Handy–Bessis bounds for the double well 2x⁸ + 6x⁶ + 0.5x⁴ − 2x²

A particle on the whole line has H = p² + V, with V = 2x⁸ + 6x⁶ + 0.5x⁴ − 2x² and ħ = 2m = 1. V has local minima of −0.377 at x ≈ ±0.539; a local maximum of 0 at x = 0. Bound the lowest level, E₀.

Bounds, including derived ones, are rounded outwards (lower ones down, upper ones up). Widths come from the printed numbers.

The lowest state has no node, so μₜ = ∫xᵗψ dx are the moments of a positive measure. For a test function h, (H − E)h = R with
  R = −h″ + (2x⁸ + 6x⁶ + 0.5x⁴ − 2x² − E)h.
At E = E₀, ∫Rψ dx = 0. Taking h = xᵗ for even t gives
  2μₜ₊₈ + 6μₜ₊₆ + 0.5μₜ₊₄ − 2μₜ₊₂ − Eμₜ − t(t − 1)μₜ₋₂ = 0
With μ₀ = 1, in terms of E, μ₂, μ₄ and μ₆,
  μ₈ = 0.5E + μ₂ − 0.25μ₄ − 3μ₆
  μ₁₀ = 1 − 1.5E − 3μ₂ + 0.5Eμ₂ + 1.75μ₄ + 8.75μ₆
  μ₁₂ = (−48 + 70E + 236μ₂ − 24Eμ₂ − 83μ₄ + 8Eμ₄ − 392μ₆)/16
  μ₁₄ = (140 − 196E − 680μ₂ + 70Eμ₂ + 478μ₄ − 24Eμ₄ + 1093μ₆ + 8Eμ₆)/16
  μ₁₆ = (−1568 + 2186E + 16E² + 7732μ₂ − 752Eμ₂ − 5541μ₄ + 272Eμ₄ − 10372μ₆ − 192Eμ₆)/64

Their Hankel matrix must be positive. For instance,
  μ₄μ₈ − μ₆² = 0.5Eμ₄ + μ₂μ₄ − 0.25μ₄² − 3μ₄μ₆ − μ₆² ≥ 0
  μ₆μ₁₀ − μ₈² = (−4E² − 16Eμ₂ + 4Eμ₄ + 16μ₆ + 24Eμ₆ − 16μ₂² + 8μ₂μ₄ + 48μ₂μ₆ + 8Eμ₂μ₆ − μ₄² + 4μ₄μ₆ − 4μ₆²)/16 ≥ 0
Where that fails, some h has R > 0, which the integral above forbids at E₀. At E = 0.6,
  h = x⁴ − 5x² + 7
  h″ = 12x² − 10
  R = 2x¹² − 4x¹⁰ − 15.5x⁸ + 37.5x⁶ + 12.9x⁴ − 23x² + 5.8
R is positive, with minimum 0.63 at x ≈ ±0.623. As h > 0 too, the local energy E + R/h exceeds E, and E₀ > 0.6 (Barta).
At E = 2.5,
  h = x⁶ − 10x⁴ + 34x² − 29
  h″ = 30x⁴ − 120x² + 68
  R = 2x¹⁴ − 14x¹² + 8.5x¹⁰ + 139x⁸ − 139.5x⁶ − 87.5x⁴ + 93x² + 4.5
R is positive, with minimum 4.5 at x = 0. Here h changes sign at x ≈ ±1.12. Kept only where h < 0, so that hR < 0, the test function is a trial state of energy below E, so E₀ < 2.5.
The table has the best bounds found as more moments are used, each with an exactly checked h. Diagonalization guides the search for E. The interval's width is relative to the first excitation energy, E₁ − E₀ ≈ 4.99.

moments up to | largest parity block | E₀ | width | seconds
x⁸ | 3 | ≥ −0.4 | — | 0.03
x¹⁰ | 3 | ≥ −0.4 | — | 0.02
x¹² | 4 | ≥ 0.8 | — | 0.03
x¹⁴ | 4 | [1.32, 2.3] | 0.20 | 0.03
x¹⁶ | 5 | [1.32, 1.66] | 0.068 | 0.04
x²⁰ | 6 | [1.564, 1.65] | 0.017 | 0.05
x²⁴ | 7 | [1.569, 1.5812] | 0.0024 | 0.06
x²⁸ | 8 | [1.5770, 1.5783] | 2.6×10⁻⁴ | 0.08
x³² | 9 | [1.577563, 1.57773] | 3.3×10⁻⁵ | 0.09
x⁴⁰ | 11 | [1.5776058, 1.5776104] | 9.2×10⁻⁷ | 0.1

Any positive factor may multiply both the measure and the test function, which changes the recursion. With moments up to x¹⁶, and factors scaled to the diagonalized state's size:

factor | E₀ | width
exp(−0.5x²) | [1.45, 1.75] | 0.060
exp(−1.3x²) | [1.541, 1.80] | 0.052
exp(−3x²) | [1.42, 1.64] | 0.044
exp(−0.5x⁴) | [1.547, 1.70] | 0.031
exp(−1.3x⁴) | ≤ 1.85 | —
exp(−3x⁴) | ≤ 2.5 | —

With the factor exp(−0.5x⁴),
  R = −h″ + 4x³h′ + (2x⁸ + 2x⁶ + 0.5x⁴ + 4x² − E)h
  2μₜ₊₈ + 2μₜ₊₆ + 0.5μₜ₊₄ + 4(t + 1)μₜ₊₂ − Eμₜ − t(t − 1)μₜ₋₂ = 0
At E = 1.54,
  h = x⁸ − 4x⁶ + 8x⁴ − 16.5x² + 21.4
  h′ = 8x⁷ − 24x⁵ + 32x³ − 33x
  h″ = 56x⁶ − 120x⁴ + 96x² − 33
  R = 2x¹⁶ − 6x¹⁴ + 8.5x¹² + 17x¹⁰ − 99.74x⁸ + 144.71x⁶ − 79.62x⁴ + 15.01x² + 0.044
R is positive, with minimum 0.044 at x = 0. Also h > 0, so E₀ > 1.54.
At E = 1.74,
  h = x⁶ − 4x⁴ + 11x² − 14
  h′ = 6x⁵ − 16x³ + 22x
  h″ = 30x⁴ − 48x² + 22
  R = 2x¹⁴ − 6x¹² + 14.5x¹⁰ + 20x⁸ − 104.24x⁶ + 101.96x⁴ − 27.14x² + 2.36
R is positive, with minimum 0.19 at x ≈ ±0.425. Here h changes sign at x ≈ ±1.41, so E₀ < 1.74.

moments up to | E₀ with this factor | width | seconds
x⁸ | ≥ −0.1 | — | 0.04
x¹⁰ | [−0.1, 2.6] | 0.54 | 0.05
x¹² | [1.32, 2.6] | 0.26 | 0.03
x¹⁴ | [1.32, 1.70] | 0.076 | 0.03
x¹⁶ | [1.547, 1.70] | 0.031 | 0.04
x²⁰ | [1.5757, 1.584] | 0.0017 | 0.05
x²⁴ | [1.57746, 1.5782] | 1.5×10⁻⁴ | 0.06
x²⁸ | [1.577599, 1.577634] | 7.0×10⁻⁶ | 0.08
x³² | [1.57760634, 1.5776091] | 5.5×10⁻⁷ | 0.09
x⁴⁰ | [1.57760681, 1.57760683] | 4.0×10⁻⁹ | 0.2

Perturbation theory about the oscillator 6.76x², whose lowest state is exp(−1.3x²), multiplies that state by 1 + h₁ + h₂ + …, with
  h₁ = (1202733x² − 1459575x⁴ − 954850x⁶ − 164775x⁸)/3427320
Its partial sums, of the terms as rounded, compare with the best bounds on E₀ as follows.

order | energy term | sum | (sum − nearer bound)/(E₁ − E₀)
0 and 1 | ≈ 1.898 | 1.898 | 0.064
2 | ≈ −2.520 | −0.622 | −0.44
3 | ≈ 48.364 | 47.742 | 9.3
4 | ≈ −2086.441 | −2038.699 | −410

Let E* be the lowest level for odd states. With test functions x exp(−0.5x⁴) h,
  R = −h″ + (4x³ − 2x⁻¹)h′ + (2x⁸ + 2x⁶ + 0.5x⁴ + 8x² − E)h
  2μₜ₊₈ + 2μₜ₊₆ + 0.5μₜ₊₄ + 4(t + 2)μₜ₊₂ − Eμₜ − t(t + 1)μₜ₋₂ = 0
  μ₈ = 0.5E − 4μ₂ − 0.25μ₄ − μ₆
  μ₁₀ = 3 − 0.5E + 4μ₂ + 0.5Eμ₂ − 7.75μ₄ + 0.75μ₆
  μ₁₂ = (−48 + 6E + 112μ₂ − 8Eμ₂ + 125μ₄ + 8Eμ₄ − 200μ₆)/16
At E = 6.35,
  h = x⁸ − 5x⁶ + 12x⁴ − 20.2x² + 19
  h′ = 8x⁷ − 30x⁵ + 48x³ − 40.4x
  h″ = 56x⁶ − 150x⁴ + 144x² − 40.4
  R = 2x¹⁶ − 8x¹⁴ + 14.5x¹² + 21.1x¹⁰ − 162.75x⁸ + 275.65x⁶ − 179.9x⁴ + 40.27x² + 0.55
R is positive, with minimum 0.52 at x ≈ ±0.777. Also h > 0, so E* > 6.35.
At E = 7,
  h = x⁶ − 6x⁴ + 16x² − 17
  h′ = 6x⁵ − 24x³ + 32x
  h″ = 30x⁴ − 72x² + 32
  R = 2x¹⁴ − 10x¹² + 20.5x¹⁰ + 27x⁸ − 177x⁶ + 247.5x⁴ − 128x² + 23
R is positive, with minimum 0.80 at x ≈ ±0.669. Here h changes sign at x ≈ ±1.50, so E* < 7.
Moments up to x⁴⁰ put E* in [6.56534992, 6.56534997], and E* − E₀ in [4.98774309, 4.98774316].